Ground-state energy of soft matter in 5 dimensions with the Hertzian repulsion max(0, 1 − r/1.8)^(5/2)

Identical classical particles lie in 5 dimensions at mean density 1, with the pair energy v(r) = max(0, 1 − r/1.8)^(5/2). They may coincide. Bound e₀, the infimum of the energy per particle e over all periodic configurations, with any cell and any number of particles in it.

Bounds are rounded outwards (lower ones down, upper ones up). Unless stated otherwise, gaps come from the printed bounds, and shares of the gap are rounded so that they add up.

Poisson summation gives, for any smooth and rapidly falling radial h,
e = [ĥ(0) − h(0)]/2 + ½ Σ n (v − h)(r) + ½ Σ m ĥ(k),
where n is the mean number of partners at distance r, m ≥ 0 is the Bragg intensity at |k| > 0 (1 for each reciprocal vector of a lattice), and transforms use exp(−2πik·x). The first term is Cohn and Kumar's bound if h ≤ v and ĥ ≥ 0. Numerically v̂(0) = 2.8263, and v̂ stays above −10⁻⁵ up to k = 4.

The best trial crystal from a wider scan, and four of its rivals, with each pair on a site costing v(0) = 1. Both v and e use the unrounded r, and e covers all shells, with the tail bounded.
crystal | per site | first three r (n) on other sites | v(r) | e, at most
ℤ⁵ | 1 | 1 (10), 1.414 (40), 1.732 (80) | 0.132, 0.0213, 0.000277 | 1.0949
A₅ | 1 | 1.182 (30), 1.672 (90), 2.048 (140) | 0.0690, 0.00135, 0 | 1.0959
D₅ | 1 | 1.231 (40), 1.741 (90), 2.132 (240) | 0.0561, 0.000194, 0 | 1.1317
A₅* | 2 | 1.254 (24), 1.587 (60), 1.683 (40) | 0.0506, 0.00483, 0.00108 | 1.274
A₅⁺³ | 2 | 1.381 (60), 1.692 (60), 2.184 (264) | 0.0261, 0.000887, 0 | 1.310

A certificate of degree 3. With x = 0.8πr² and y = πk²/0.8, the transform takes x, x², x³ times e⁻ˣ to 2.5 − y, 8.75 − 7y + y², 39.375 − 47.25y + 13.5y² − y³ times 0.8^(−5/2) e⁻ʸ. So
h = (0.781 − 0.147x + 0.281x² − 0.0355x³) e⁻ˣ has
ĥ = 0.8^(−5/2) (1.4744375 − 0.142625y − 0.19825y² + 0.0355y³) e⁻ʸ.
Interval arithmetic proves h ≤ v and ĥ ≥ 0. It's nearly tight at r = 0.98 (v = 0.1401, h = 0.1400), r = 1.72 (v = 0.0004164, h = 0.0003720) and k = 1.01 (ĥ = 0.00012). With ĥ(0) = 2.5757 it gives e₀ ≥ 0.89.

Higher degrees, verified in the same way, with the best of five widths. Gaps are relative to the correlation energy, 0.3183, by which the upper bound undercuts the 1.4132 of uncorrelated particles. The shells (uncertified) are the first with a weight over 0.001 in the relaxed optimum, the cheapest n, m ≥ 0 that obey Poisson's formula to that degree. No configuration need have them.
degree | x/πr² | r (n) | k (m) | lower bound | gap | seconds (for that width)
3 | 0.8 | 0.981 (12.3), 1.72 (226) | 1.014 (15.5) | 0.903 | 60% | 0.1
7 | 0.8 | 1.061 (17), 1.663 (139), 2.384 (669) | 0.995 (10.3), 1.557 (109) | 1.0245 | 22% | 0.1
15 | 0.8 | 1.058 (16.5), 1.642 (124), 2.226 (311) | 0.991 (10), 1.537 (97) | 1.0412 | 17% | 0.1
27 | 1 | 1.059 (16.6), 1.641 (123), 2.211 (279) | 0.991 (9.99), 1.535 (96.3) | 1.0421 | 17% | 0.3
41 | 1.5 | 1.059 (16.5), 1.641 (123), 2.21 (278) | 0.991 (9.99), 1.535 (96.3) | 1.0422 | 17% | 0.7
So 1.0422 ≤ e₀ ≤ 1.0949.

The gap, from unrounded values, shell by shell in the best trial state:
shell | n or m | share of gap
r = 1 | 10 | 0.5%
r = 1.414 | 40 | 7.7%
r = 1.732 | 80 | 11.1%
k = 1 | 10 | 0.4%
k = 1.414 | 40 | 27.4%
k = 1.732 | 80 | 30.3%
Farther shells supply 22.6%.

The last h also proves e₀ ≥ 1.3773139ρ − 0.3351139 at every density ρ.